Lowest level of a polyomino of 19 squares with repulsive, hard and free walls

· A · B C
D E F G H
I J K L M
N O P Q ·
R S · · ·

In the union of these 19 unit squares, a particle has the energy ∫|∇ψ|² + ∮αψ², so that ∂ψ/∂n + αψ = 0 on the boundary. Here α = 0 (free, or Neumann) along the bottom of PQ; α = ∞ (hard, ψ = 0) along the top of A, the top of BC and the bottom of M; and α = 5 on every other wall. Bound the lowest eigenvalue λ, in the continuum. How does λ respond to a change of one wall?

Bounds are rounded outwards (lower ones down, upper ones up). Gaps come from the printed bounds.

Along a straight run of squares, the energy per unit probability is at least the lowest level of an interval with the same length and end coefficients.

direction | runs | length | α at the ends | level ≥
along x | A | 1 | 5, 5 | 5.218
along x | BC, RS | 2 | 5, 5 | 1.726
along x | DEFGH, IJKLM | 5 | 5, 5 | 0.338
along x | NOPQ | 4 | 5, 5 | 0.510
along y | AEJOS | 5 | 5, ∞ | 0.365
along y | BGLQ | 4 | 0, ∞ | 0.154
along y | CHM | 3 | ∞, ∞ | 1.096
along y | DINR | 4 | 5, 5 | 0.510
along y | FKP | 3 | 0, 5 | 0.241

No square's two runs are cheaper than G's, so slicing gives λ ≥ 0.492.

From above, try a piecewise bilinear ψ with these corner values:

 ·  0  0  0  0  0
 0  3  3  3  5  1
 2 12 16 14  8  1
 3 14 20 17  0  0
 2  9  9 16  4  ·
 0  2 −1  ·  ·  ·

Summed over A to S, ∫|∇ψ|² = (54 + 106 + 94 + 484 + 766 + 874 + 382 + 204 + 676 + 208 + 112 + 952 + 244 + 556 + 474 + 340 + 1300 + 268 + 456)/6 = 1425 and ∫ψ² = (108 + 196 + 124 + 880 + 2980 + 3352 + 2200 + 606 + 2500 + 8752 + 10156 + 3868 + 292 + 2038 + 6312 + 8794 + 3724 + 508 + 1038)/36 = 1623. The integral of ψ² is 70 where α = 5. So λ ≤ 1775/1623 ≤ 1.094.

Hersch's method gives each shared edge its own number p, and adds p∫ψ² over that edge to the energy on one side and −p∫ψ² on the other, which changes nothing in total. Each square then separates into intervals with these Robin coefficients at their ends (α at walls), and λ is at least the lowest square's level. The table gives each interval's two coefficients and its ground state, with rounded constants and coordinates measured within the square, and adds up the exact levels, each rounded down.

square | x ends: ground state | y ends: ground state | level ≥
A | (5, 5): sin(2.28x + 0.43) | (−2.15, ∞): sinh(2.08(1−y)) | 5.218 − 4.346 = 0.872
B | (5, 0.62): sin(1.62x + 0.31) | (−1.53, ∞): sinh(1.33(1−y)) | 2.631 − 1.769 = 0.862
C | (−0.62, 5): sin(0.714(1−x) + 0.14) | (−0.88, ∞): sin(0.593(1−y)) | 0.509 + 0.351 = 0.860
D | (5, −0.79): sin(0.328x + 0.066) | (−0.51, 5): sin(0.868(1−y) + 0.17) | 0.107 + 0.752 = 0.859
E | (0.79, −0.01): cos(0.779x − 0.79) | (−0.56, 2.15): sin(0.501(1−y) + 0.23) | 0.607 + 0.250 = 0.857
F | (0.01, 0.1): cos(0.327x − 0.031) | (−0.51, 5): sin(0.868(1−y) + 0.17) | 0.107 + 0.752 = 0.859
G | (−0.1, 0.64): cos(0.634x + 0.16) | (−0.35, 1.53): sin(0.677(1−y) + 0.42) | 0.401 + 0.458 = 0.859
H | (−0.64, 5): sin(0.681(1−x) + 0.14) | (−0.2, 0.88): cos(0.639y + 0.30) | 0.463 + 0.408 = 0.871
I | (5, −0.72): sin(0.526x + 0.10) | (0.13, 0.51): cos(0.760y − 0.17) | 0.277 + 0.577 = 0.854
J | (0.72, −0.15): cos(0.622x − 0.86) | (0, 0.56): cos(0.685y) | 0.386 + 0.469 = 0.855
K | (0.15, 0.34): cos(0.680x − 0.22) | (−0.04, 0.51): cos(0.622y + 0.064) | 0.462 + 0.387 = 0.849
L | (−0.34, 1.51): sin(0.684(1−x) + 0.43) | (0.07, 0.35): cos(0.623y − 0.11) | 0.468 + 0.388 = 0.856
M | (−1.51, 5): sinh(1.41(1−x) + 0.29) | (∞, 0.2): sin(1.69y) | −1.998 + 2.851 = 0.853
N | (5, −0.63): sin(0.698x + 0.14) | (0.64, −0.13): cos(0.603y − 0.82) | 0.486 + 0.363 = 0.849
O | (0.63, −0.45): sinh(0.313x + 0.54) | (1.46, 0): cos(0.980(1−y)) | −0.098 + 0.959 = 0.861
P | (0.45, 0.43): cos(0.905x − 0.46) | (0, 0.04): cos(0.199y) | 0.819 + 0.039 = 0.858
Q | (−0.43, 5): sin(0.960(1−x) + 0.19) | (0, −0.07): cosh(0.268y) | 0.921 − 0.072 = 0.849
R | (5, −0.67): sin(0.628x + 0.12) | (5, −0.64): sin(0.681y + 0.14) | 0.394 + 0.463 = 0.857
S | (0.67, 5): sin(1.64(1−x) + 0.32) | (5, −1.46): sinh(1.35y + 0.28) | 2.693 − 1.828 = 0.865

Hence λ ≥ 0.849, set by K, N and Q. Subdividing tightens this. Each row below uses the optimal p on its grid for the lower bound, and Rayleigh–Ritz with piecewise biquadratic functions for the upper one. Graded parts grow as 1:3:5:… from both ends.

parts per side | numbers p | functions | lower | upper | gap/upper | time
1 | 27 | 88 | 0.856 | 0.949 | 9.8% | 9 ms
2 equal | 130 | 330 | 0.883 | 0.933 | 5.4% | 20 ms
4 graded | 564 | 1270 | 0.904 | 0.922 | 2.0% | 60 ms
8 graded | 2344 | 4974 | 0.9129 | 0.9191 | 0.67% | 0.2 s
16 graded | 9552 | 19678 | 0.9160 | 0.9183 | 0.25% | 1.4 s

With a single wall changed, the same two methods give these enclosures of λ, for seven of the 14 walls.

wall | α | lower | upper
bottom of PQ | 0 → ∞ | 1.214 | 1.218
top of BC | ∞ → 0 | 0.9027 | 0.9061
top of A | ∞ → 0 | 0.9138 | 0.9172
bottom of M | ∞ → 0 | 0.8632 | 0.8645
right of Q | 5 → 0 | 0.730 | 0.744
left of DINR | 5 → 0 | 0.6261 | 0.6276
top of D | 5 → 0 | 0.8949 | 0.8983